Spin conditions in density-matrix bounds: VCN, (6e, 7o)

The model geometry, chosen for the quintet, is linear, with these bond lengths in Å: V–C 2.00; C–N 1.18. H is the Coulomb Hamiltonian of 6 electrons in the 7 natural orbitals of a CASSCF/cc-pVDZ solution, averaged equally over ⁵A₂ and ³A₂, with 15 inner orbitals (9 a₁, 3 b₁, 3 b₂) kept full. This finite model is defined by its integrals in double precision, and its lower bounds say nothing about the continuum.

Orbitals (C2v labels; main atomic weights; outer means beyond the valence shells):
1 (a₁): σ(V–C); C 2p 44%, C 2s 42%
2 (a₁): on V; V 3d 82%, V 4s 14%
3 (a₁): on V; V 4s 69%, V 3d 20%, non-valence 10%
4 (b₁), 5 (b₂): V 3dπ
6 (a₁): outer σ
7 (a₂): V 3dδ

The determinant Φ with occupations |2111100⟩ and unpaired spins up lies at −1035.2299 hartree. E is H's lowest quintet eigenvalue, in millihartree (mEh) from there, and −E will be called the correlation energy. How much does each way of imposing the spin tighten the lower bound, and can the bounds order the quintet and the triplet of this H?

Energy bounds are rounded outwards (lower ones down, upper ones up). The gaps and percentages that follow come from the printed numbers, and are rounded up where marked ≤.

⟨H⟩ is linear in the one- and two-electron density matrices (the moments), so its minimum under conditions that every state obeys is a lower bound, here certified in interval arithmetic. The minimizing moments are called the optimum. With annihilators a, occupations n = a†a and their total N, ⟨B†B⟩ ≥ 0 for any linear combination B of monomials aa (D), a†a† (Q) or a†a (G). For aaa (T1) or a†aa (T2), the three-electron terms cancel in ⟨B†B + BB†⟩ ≥ 0. T2′ is ⟨B†B + CC†⟩ ≥ 0, where C is of type a†aa and B adds single annihilators to it.

Full CI (35 ⁵A₂ functions) gives a state Ψ with the leading weights |2111100⟩ 0.994, |0111120⟩ 0.0048, |0121110⟩ 0.00037, |1111110⟩ 0.00029, |1101120⟩ 0.00020 and occupations 1.989, 1.000, 1.000, 1.000, 1.000, 0.011, 0.000. Ψ proves E ≤ −10.056 and is numerically exact, so a lower bound's gap to that is its own slack. The lowest singlet (¹A₂, led by |2111100⟩ 0.989, |0111120⟩ 0.0048) is at most 94.1, the lowest triplet (³A₂, led by |2111100⟩ 0.619, |2201100⟩ 0.187) is at most 18.102 and the lowest septet (⁷A₁, led by |1111101⟩ 0.967, |0111111⟩ 0.026) is at most 429.2.

With only ⟨X(N − 6)⟩ = 0, for X = 1 or a†a, every spin is admitted. ⟨X(S_z − 2)⟩ = 0 admits every S ≥ 2. ⟨S²⟩ = 6 on spin-averaged moments admits mixtures, such as 3/5 triplet and 2/5 septet (3/5×2 + 2/5×12 = 6). Those trial states give 3/5×18.102 + 2/5×429.2 ≈ 182.5, which is above E, so this mixture does no harm. One can also fix ⟨S²⟩ together with any S_z of the quintet. In the top component, S_z = 2, which is Ψ's and has 5 ↑ and 1 ↓ electrons, ⟨S₋S₊⟩ = 6 − 2×3 = 0, so ⟨XS₊⟩ = 0 as well.

Lower bounds on E, with gaps over the correlation energy (– was not run):
imposed | moments | DQG | DQG+T1 | DQG+T1+T2′ | seconds | ⟨S²⟩ at DQG
no spin | 215 | −10.700 (6.4%) | −10.267 (2.1%) | −10.059 (0.030%) | 0.2/0.4/1.7 | 6.01
S², averaged | 215 | −10.688 (6.3%) | −10.157 (1.0%) | −10.059 (0.030%) | 0.2/0.4/1.7 | 6.00
S_z = 2 alone | 513 | −10.057 (≤ 0.010%) | −10.057 (≤ 0.010%) | – | 0.7/1.1 | 6.00
S², S_z = 0 | 513 | −10.639 (5.8%) | −10.149 (0.92%) | – | 0.6/1.0 | 6.00
S², S_z = 1 | 513 | −10.419 (3.6%) | −10.107 (0.51%) | – | 0.6/1.1 | 6.00
S², S_z = 2, S₊ | 513 | −10.057 (≤ 0.010%) | −10.057 (≤ 0.010%) | −10.057 (≤ 0.010%) | 0.6/1.1/6.2 | 6.00

The top component closes 99.8% of the averaged DQG gap.

With averaged moments, the DQG optimum violates T1, for example on orbitals 1 [σ(V–C)], 3 [on V] and 6 [outer σ]. For B = a₆↑a₃↑a₁↑ (braces are anticommutators), {B†, B} = n₁↑n₃↑n₆↑ + (1−n₁↑)(1−n₃↑)(1−n₆↑) = 1 − n₁↑ − n₃↑ − n₆↑ + n₁↑n₃↑ + n₁↑n₆↑ + n₃↑n₆↑ has the rounded mean 0.000 in the averaged Ψ, but −0.002 in that optimum.

With averaged moments, the DQG optimum violates T2, for example on orbitals 1 [σ(V–C)] and 3 [on V]. For B = a†₁↓a₃↑a₁↑, {B†, B} = n₁↑(1−n₁↓)n₃↑ + (1−n₁↑)n₁↓(1−n₃↑) = n₁↓ − n₁↑n₁↓ + n₁↑n₃↑ − n₁↓n₃↑ has the rounded mean 0.000 in the averaged Ψ, but −0.003 in that optimum.

The triplet is bounded with averaged moments and ⟨S²⟩ = 2. With the top component's bounds and the two trial energies, that encloses its height above the quintet.
conditions | triplet ≥ | at least | at most
DQG | 15.96 | 15.96 − (−10.056) = 26.016 | 18.102 − (−10.057) = 28.159
DQG+T1 | 17.691 | 17.691 − (−10.056) = 27.747 | 18.102 − (−10.057) = 28.159
DQG+T1+T2′ | 18.077 | 18.077 − (−10.056) = 28.133 | 18.102 − (−10.057) = 28.159
DQG proves that the quintet is the lower of the two in these orbitals, and the last rung pins the splitting to a width of 0.026, or 0.092% of the trial energies' difference.